A particle in a polyomino of 21 squares

· · A B · ·
· C D E F ·
· G H I J K
· L M N O P
Q R S T U ·

A to U are unit squares. Bound the lowest eigenvalue λ of the continuum −∇² in the lettered region, with ψ = 0 on its walls. Where is the coarse lower bound's slack?

Bounds are rounded outwards (lower ones down, upper ones up). Gaps come from the printed bounds.

Enlarging the region lowers λ, so the enclosing 6×5 box gives λ ≥ π²(1/36 + 1/25) ≥ 0.6689. Rounding it into a disc of the same area 21 also lowers it (Faber–Krahn), so λ ≥ 2.4048²π/21 ≥ 0.8651. Along a wall-to-wall chord of length ℓ, the kinetic energy is at least π²/ℓ² per unit probability. Summed over the axis-parallel chords through a point, 1/ℓ² is 1/25 + 1/25 = 2/25 in H, I, M, N, S and T; 1/25 + 1/16 = 41/400 in D, E, G, J, L, O, R and U; 1/16 + 1/16 = 1/8 in C and F; 1/25 + 1/4 = 29/100 in A, B, K and P; 1/25 + 1 = 26/25 in Q. So λ ≥ 2π²/25 ≥ 0.7895.

The inscribed 4×4 rectangle CDEFGHIJLMNORSTU gives λ ≤ π²/8 ≤ 1.234. A better trial state mixes the normalized ground states of three rectangles, each extended by zero: u₁ on CDEFGHIJLMNORSTU (4×4, level 1.234), u₂ on ABDEHIMNST (2×5, level 2.863) and u₃ on GHIJKLMNOP (5×2, level 2.863). Where they overlap, (∫uᵢuⱼ, ∫∇uᵢ·∇uⱼ) is (0.789, 0.799) for u₁u₂ and u₁u₃; (0.544, 0.430) for u₂u₃. These are rounded to the safe side, and ψ = 10u₁ + u₂ + u₃ has ∫ψ² ≥ 134.648 and ∫|∇ψ|² ≤ 161.946, so λ ≤ 1.203.

Hersch's method gives each shared edge its own number p, and adds p∫ψ² over that edge to the energy on one side and −p∫ψ² on the other, which changes nothing in total. Each square then separates into intervals with these Robin coefficients at their ends (∞ at walls), and λ is at least the lowest square's level. The table gives each interval's two coefficients and its ground state, with rounded constants and coordinates measured within the square, and adds up the exact levels, each rounded down.

square | x ends: ground state | y ends: ground state | level ≥
A | (∞, −0.08): sin(1.52x) | (−1.4, ∞): sinh(1.14(1−y)) | 2.304 − 1.301 = 1.003
B | (0.08, ∞): sin(1.62(1−x)) | (−1.49, ∞): sinh(1.27(1−y)) | 2.624 − 1.623 = 1.001
C | (∞, −1.17): sinh(0.726x) | (−0.43, ∞): sin(1.24(1−y)) | −0.528 + 1.527 = 0.999
D | (1.17, −0.08): cos(0.849x − 0.94) | (−0.43, 1.4): sin(0.526(1−y) + 0.36) | 0.720 + 0.276 = 0.996
E | (0.08, 0.83): cos(0.860x − 0.093) | (−0.45, 1.49): sin(0.523(1−y) + 0.34) | 0.740 + 0.273 = 1.013
F | (−0.83, ∞): sin(0.702(1−x)) | (−0.82, ∞): sin(0.722(1−y)) | 0.492 + 0.520 = 1.012
G | (∞, −0.82): sin(0.722x) | (0.1, 0.43): cos(0.696y − 0.14) | 0.520 + 0.484 = 1.004
H | (0.82, −0.09): cos(0.724x − 0.85) | (0.09, 0.43): cos(0.688y − 0.13) | 0.524 + 0.473 = 0.997
I | (0.09, 0.46): cos(0.705x − 0.13) | (0.1, 0.45): cos(0.707y − 0.14) | 0.497 + 0.500 = 0.997
J | (−0.46, 1.49): sin(0.505(1−x) + 0.33) | (0.09, 0.82): cos(0.863y − 0.10) | 0.255 + 0.745 = 1.000
K | (−1.49, ∞): sinh(1.27(1−x)) | (0.08, ∞): sin(1.62(1−y)) | −1.623 + 2.624 = 1.001
L | (∞, −0.78): sin(0.795x) | (0.62, −0.1): cos(0.624y − 0.78) | 0.631 + 0.388 = 1.019
M | (0.78, −0.11): cos(0.689x − 0.85) | (0.82, −0.09): cos(0.724y − 0.85) | 0.474 + 0.524 = 0.998
N | (0.11, 0.42): cos(0.698x − 0.16) | (0.82, −0.1): cos(0.715y − 0.85) | 0.487 + 0.510 = 0.997
O | (−0.42, 1.4): sin(0.542(1−x) + 0.37) | (1.17, −0.09): cos(0.841y − 0.95) | 0.294 + 0.707 = 1.001
P | (−1.4, ∞): sinh(1.14(1−x)) | (∞, −0.08): sin(1.52y) | −1.301 + 2.304 = 1.003
Q | (∞, −2.99): sinh(2.97x) | (∞, ∞): sin(πy) | −8.848 + 9.869 = 1.021
R | (2.99, −0.77): sinh(0.218x + 0.073) | (∞, −0.62): sin(1.03y) | −0.048 + 1.057 = 1.009
S | (0.77, −0.1): cos(0.694x − 0.84) | (∞, −0.82): sin(0.722y) | 0.481 + 0.520 = 1.001
T | (0.1, 0.43): cos(0.696x − 0.14) | (∞, −0.82): sin(0.722y) | 0.484 + 0.520 = 1.004
U | (−0.43, ∞): sin(1.24(1−x)) | (∞, −1.17): sinh(0.726y) | 1.527 − 0.528 = 0.999

Hence λ ≥ 0.996, set by D. Subdividing tightens this. Each row below uses the optimal p on its grid for the lower bound, and Rayleigh–Ritz with piecewise biquadratic functions for the upper one. Graded parts grow as 1:3:5:… from both ends.

parts per side | numbers p | functions | lower | upper | gap/upper | time
1 | 31 | 63 | 1.001 | 1.054 | 5.0% | 9 ms
2 equal | 146 | 293 | 1.021 | 1.049 | 2.7% | 20 ms
4 equal | 628 | 1257 | 1.033 | 1.046 | 1.2% | 60 ms
8 equal | 2600 | 5201 | 1.0396 | 1.0451 | 0.53% | 0.2 s
8 graded | 2600 | 5201 | 1.0417 | 1.0447 | 0.29% | 0.2 s
16 graded | 10576 | 21153 | 1.04373 | 1.04455 | 0.079% | 1.4 s

The certificate's 0.996 closes 73% of the gap between Faber–Krahn's 0.8651 and the upper bound 1.04455.

With undivided squares, the best p makes all 21 levels equal, and their Lagrange multipliers act as probabilities. On the best trial state the 21 inequalities have a total slack of 1.04455 − 1.001 ≈ 0.044. The shares, uncertified, are:

square | multiplier | trial probability | slack
I | 16.8% | 17.1% | 1.6%
H, N (each) | 13.8% | 14.5% | 0.4%
M | 11.2% | 12.2% | 0.1%
E, J (each) | 7.3% | 6.6% | 20.7%
D, O (each) | 6.3% | 5.9% | 15.5%
G, T (each) | 2.8% | 2.9% | 0.3%
L | 2.4% | 2.6% | 0.4%
S | 2.3% | 2.5% | <0.1%
F | 1.6% | 1.4% | 6.3%
C, U (each) | 0.9% | 0.9% | 2.2%
R | 0.6% | 0.6% | 3.0%
B, K (each) | 0.7% | 0.5% | 2.7%
A, P (each) | 0.6% | 0.5% | 2.3%
Q | <0.1% | <0.1% | 0.4%
sum as rounded | 99.7% | 100.0% | 100.0%